Testing whether energies add for a three-term power-law potential in four dimensions

(a) A particle in four dimensions has H = −∇² + V with V = 4r⁴ − r²/4 + 3/r² (ħ²/2m = 1). E₀ is its lowest energy. The ground state has no node, so work among radial states. Here ∇²ψ = ψ″ + 3ψ′/r, with weight r³. Let e₁ and e₂ be the corresponding energies with V replaced by V₁ = 2r⁴ − r²/4 and by V₂ = 2r⁴ + 3/r². Prove or refute the claim E₀ ≥ e₁ + e₂.
(b) A particle in four dimensions has H = −∇² + V with V = 4r⁴ − r²/4 + 7/r² (ħ²/2m = 1). E₀ is its lowest energy with angular momentum ℓ = 2. Writing ψ = r²Yf(r), with Y a spherical harmonic, makes f a radial function in 8 dimensions, with ∇²f = f″ + 7f′/r and weight r⁷. Let e₁ and e₂ be the corresponding energies with V replaced by V₁ = 2r⁴ − r²/4 and by V₂ = 2r⁴ + 7/r². Prove or refute the claim E₀ ≥ e₁ + e₂.
(c) A particle in four dimensions has H = −∇² + V with V = 4r⁴ − r²/4 + 9/r² (ħ²/2m = 1). E₀ is its lowest energy with angular momentum ℓ = 3. Writing ψ = r³Yf(r), with Y a spherical harmonic, makes f a radial function in 10 dimensions, with ∇²f = f″ + 9f′/r and weight r⁹. Let e₁ and e₂ be the corresponding energies with V replaced by V₁ = 2r⁴ − r²/4 and by V₂ = 2r⁴ + 9/r². Prove or refute the claim E₀ ≥ e₁ + e₂.

Bounds are rounded outwards (lower ones down, upper ones up). Percentages and bounds on e₁ + e₂ come from the rounded numbers as printed.

(a) Adding the two Hamiltonians counts the kinetic energy twice, so the claim is not automatic. For real W(r), integrating ‖ψ′ + Wψ‖² by parts gives H = A†A + U, with A = d/dr + W and U = V + div W − W², where div W = W′ + 3W/r (it is enough to treat ψ that vanish near r = 0). As A†A ≥ 0, H ≥ inf U, and a number lies under U if the difference can be written with no negative term.

For V₁. With W = ar, U = 2r⁴ − (a² + 1/4)r² + 4a, and inf U is largest near a = 1.96. For W = 2r,
  div W = 8 and W² = 4r²
  U = 2r⁴ − 17r²/4 + 8
  U − 17/3 = 2r⁴ − 17r²/4 + 7/3 = 2(r² − 17/16)² + 29/384 ≥ 0
so e₁ ≥ 17/3 > 5.66.

For V₂. With W = ar², U = (2 − a²)r⁴ + 5ar + 3/r², and inf U is largest near a = 1.41. For W = 11r²/8,
  div W = 55r/8 and W² = 121r⁴/64
  U = 7r⁴/64 + 55r/8 + 3/r²
  r²(U − 59/6) = 7r⁶/64 + 55r³/8 − 59r²/6 + 3 = r(r − 1)²(7r³/64 + 7r²/32 + 21r/64 + 117/16) + (857/192)(r − 702/857)² + 69/13712 ≥ 0
so e₂ ≥ 59/6 > 9.83.

For V. The state ψ = r e^(−ar²/2) has ⟨rⁿ⁺²⟩/⟨rⁿ⟩ = (n + 6)/(2a), and kinetic energy 3a/2. So ⟨H⟩ = 3a/2 + 48/a² − 3/(4a) + 3a/2, which has a minimum near a = 3.15, and a = 3 gives E₀ ≤ 9/2 + 16/3 − 1/4 + 9/2 = 169/12 < 14.09.

So E₀ ≤ 14.09 < 15.49 ≤ e₁ + e₂, and the claim is false. Numerically (uncertified) e₁ ≈ 6.571, e₂ ≈ 11.249 and E₀ ≈ 13.931, so the sum is off by 49% of the zero-point energy (7.87).

(b) For real W(r), integrating ‖f′ + Wf‖² by parts gives H = A†A + U, with A = d/dr + W and U = V + div W − W², where div W = W′ + 7W/r (it is enough to treat f that vanish near r = 0).

For V₁. With W = ar, U = 2r⁴ − (a² + 1/4)r² + 8a, and inf U is largest near a = 2.49. For W = 5r/2,
  div W = 20 and W² = 25r²/4
  U = 2r⁴ − 13r²/2 + 20
  U − 44/3 = 2r⁴ − 13r²/2 + 16/3 = 2(r² − 13/8)² + 5/96 ≥ 0
so e₁ ≥ 44/3 > 14.66.

For V₂. With W = ar², U = (2 − a²)r⁴ + 9ar + 7/r², and inf U is largest near a = 1.41. For W = 4r²/3,
  div W = 12r and W² = 16r⁴/9
  U = 2r⁴/9 + 12r + 7/r²
  r²(U − 115/6) = 2r⁶/9 + 12r³ − 115r²/6 + 7 = (r − 1)²(2r⁴/9 + 4r³/9 + 2r²/3 + 116r/9 + 13/9) + (9/2)(r − 10/9)² ≥ 0
so e₂ ≥ 115/6 > 19.16.

For V. Take f = φ = r² e^(−2r²), so that f′/φ = 2/r − 4r. Averaging over the normalized φ², ⟨rⁿ⁺²⟩/⟨rⁿ⟩ = (n + 12)/8, so ⟨1/r²⟩ = 4/5, ⟨r²⟩ = 3/2 and ⟨r⁴⟩ = 21/8. Then
  kinetic = ⟨16r² − 16 + 4/r²⟩ = 24 − 16 + 16/5 = 56/5
  potential = ⟨4r⁴ − r²/4 + 7/r²⟩ = 21/2 − 3/8 + 28/5 = 629/40
and E₀ ≤ 56/5 + 629/40 = 1077/40 < 26.93.

So E₀ ≤ 26.93 < 33.82 ≤ e₁ + e₂, and the claim is false. Numerically (uncertified) e₁ ≈ 15.805, e₂ ≈ 21.517 and E₀ ≈ 26.760, so the sum is off by 66% of the height above the bottom of the well (16.0).

(c) For real W(r), integrating ‖f′ + Wf‖² by parts gives H = A†A + U, with A = d/dr + W and U = V + div W − W², where div W = W′ + 9W/r (it is enough to treat f that vanish near r = 0).

For V₁. With W = ar, U = 2r⁴ − (a² + 1/4)r² + 10a, and inf U is largest near a = 2.68. For W = 5r/2,
  div W = 25 and W² = 25r²/4
  U = 2r⁴ − 13r²/2 + 25
  U − 59/3 = 2r⁴ − 13r²/2 + 16/3 = 2(r² − 13/8)² + 5/96 ≥ 0
so e₁ ≥ 59/3 > 19.66.

For V₂. With W = ar, U = 2r⁴ − a²r² + 10a + 9/r², and inf U is largest near a = 2.45. For W = 2r,
  div W = 20 and W² = 4r²
  U = 2r⁴ − 4r² + 20 + 9/r²
  r²(U − 24) = 2r⁶ − 4r⁴ − 4r² + 9 = 2r²(r² − 2)² + 4(r² − 3/2)² ≥ 0
so e₂ ≥ 24.

For V. Take f = φ = r³ e^(−5r²/2), so that f′/φ = 3/r − 5r. Averaging over the normalized φ², ⟨rⁿ⁺²⟩/⟨rⁿ⟩ = (n + 16)/10, so ⟨1/r²⟩ = 5/7, ⟨r²⟩ = 8/5 and ⟨r⁴⟩ = 72/25. Then
  kinetic = ⟨25r² − 30 + 9/r²⟩ = 40 − 30 + 45/7 = 115/7
  potential = ⟨4r⁴ − r²/4 + 9/r²⟩ = 288/25 − 2/5 + 45/7 = 3071/175
and E₀ ≤ 115/7 + 3071/175 = 5946/175 < 33.98.

So E₀ ≤ 33.98 < 43.66 ≤ e₁ + e₂, and the claim is false. Numerically (uncertified) e₁ ≈ 21.076, e₂ ≈ 27.202 and E₀ ≈ 33.875, so the sum is off by 68% of the height above the bottom of the well (21.2).